He⁺ in a spherical cavity with a Robin wall: Temple and Lehmann bounds

In atomic units, H = −½∇² − 2/r acts in the 3D continuum region r < 5, with ∂ψ/∂r = −0.25ψ at r = 5. Enclose E, the lowest level with ℓ = 2. Levels are counted within that sector.

Bounds, including intermediate ones, are rounded outwards (lower ones down, upper ones up). Gaps and percentages come from the printed numbers.

If E < ρ ≤ E₂, the second level, then (H − E)(H − ρ) ≥ 0. That gives Temple's E ≥ ⟨H⟩ − variance/(ρ − ⟨H⟩) whenever ⟨H⟩ < ρ. A polynomial with one node whose local energy Hψ/ψ is proved to exceed 0.349 shows that E₂ does too. Rounding down, take ρ = 0.34.

Put r = 5x and write the radial function as r² f(x). On 0 < x < 1,
  Hf = [−x f″ − 6f′ − 20f]/(50x).
The measure is x⁶ dx, and f needs f′(1) = −(13/4)f(1). The first three basis functions are
  f₁ = 17 − 13x,  Hf₁ = −(131/25)/x + 26/5
  f₂ = 21x − 17x²,  Hf₂ = −(63/25)/x − 91/25 + (34/5)x
  f₃ = 25x² − 21x³,  Hf₃ = −7 + (2/25)x + (42/5)x²
i, j | ⟨fᵢ, fⱼ⟩ | ⟨fᵢ, Hfⱼ⟩ | ⟨Hfᵢ, Hfⱼ⟩
1, 1 | 1213/252 | −281/300 | 17831/65625
1, 2 | 1541/360 | −1363/1800 | 17168/65625
2, 2 | 213/55 | −26/45 | 15427/56250
1, 3 | 1901/495 | −1123/1800 | 13481/52500
2, 3 | 155/44 | −43949/99000 | 6613/22500
3, 3 | 927/286 | −758/2475 | 8489/24750

Alone, f₁ has ⟨H⟩ = −5901/30325 ≈ −0.1946 and variance 0.01858. Subtracting 0.01858/0.5346 ≈ 0.0348 gives E ≥ −0.2294.
The 2×2 secular equation 274675ε² − 63950ε − 27797 = 0 has roots −0.22233 and 0.45516 (rounded up), so E ≤ −0.22233. Lehmann's vector, which maximizes the Temple bound, is near
  f = 2f₁ − f₂ = 34 − 47x + 17x²,
  Hf = −(199/25)/x + 351/25 − (34/5)x,
with ⟨H⟩ = −44891/208055 ≈ −0.2158 and variance 0.005851. Subtracting 0.005851/0.5558 ≈ 0.0105 gives E ≥ −0.2263.
The 3×3 secular equation ε³ − 1.79394ε² + 0.130823ε + 0.132203 ≈ 0 has roots −0.22551, 0.35147 and 1.6680 (rounded up), so E ≤ −0.22551. Lehmann's vector is near
  f = 8f₁ − 5f₂ + f₃ = 136 − 209x + 110x² − 21x³,
  Hf = −(733/25)/x + 264/5 − (848/25)x + (42/5)x²,
with ⟨H⟩ ≈ −0.2140 and variance 0.006776. Subtracting 0.006776/0.554 ≈ 0.0122 gives E ≥ −0.2262.

More polynomials close the gap, which is given relative to Δ = E₂ − E ≈ 0.575:
functions | Ritz upper | Temple with Ritz's vector | Lehmann lower | gap/Δ | seconds
1 | −0.194 | −0.230 | −0.230 | 0.063 | 0.002
2 | −0.2223 | −0.2321 | −0.2262 | 0.0068 | 0.002
3 | −0.22551 | −0.22680 | −0.22613 | 0.0011 | 0.003
4 | −0.225714 | −0.225799 | −0.225786 | 1.3e-4 | 0.005
6 | −0.225722260 | −0.225722344 | −0.225722329 | 1.2e-7 | 0.006
8 | −0.225722264205 | −0.225722264226 | −0.225722264221 | 2.8e-11 | 0.01

At ρ = 0.34, raising the lower bound from −0.22613 to −0.225722264221 closes 66% of the 3-function gap.

The sector's lowest level of H + g/r is concave in g, with slope ⟨1/r⟩. Local-energy bounds put it above −0.19685 at g = 0.1, above −0.25489 at g = −0.1 and below −0.22572 at g = 0. The two chords give 0.2887 ≤ ⟨1/r⟩ ≤ 0.2917.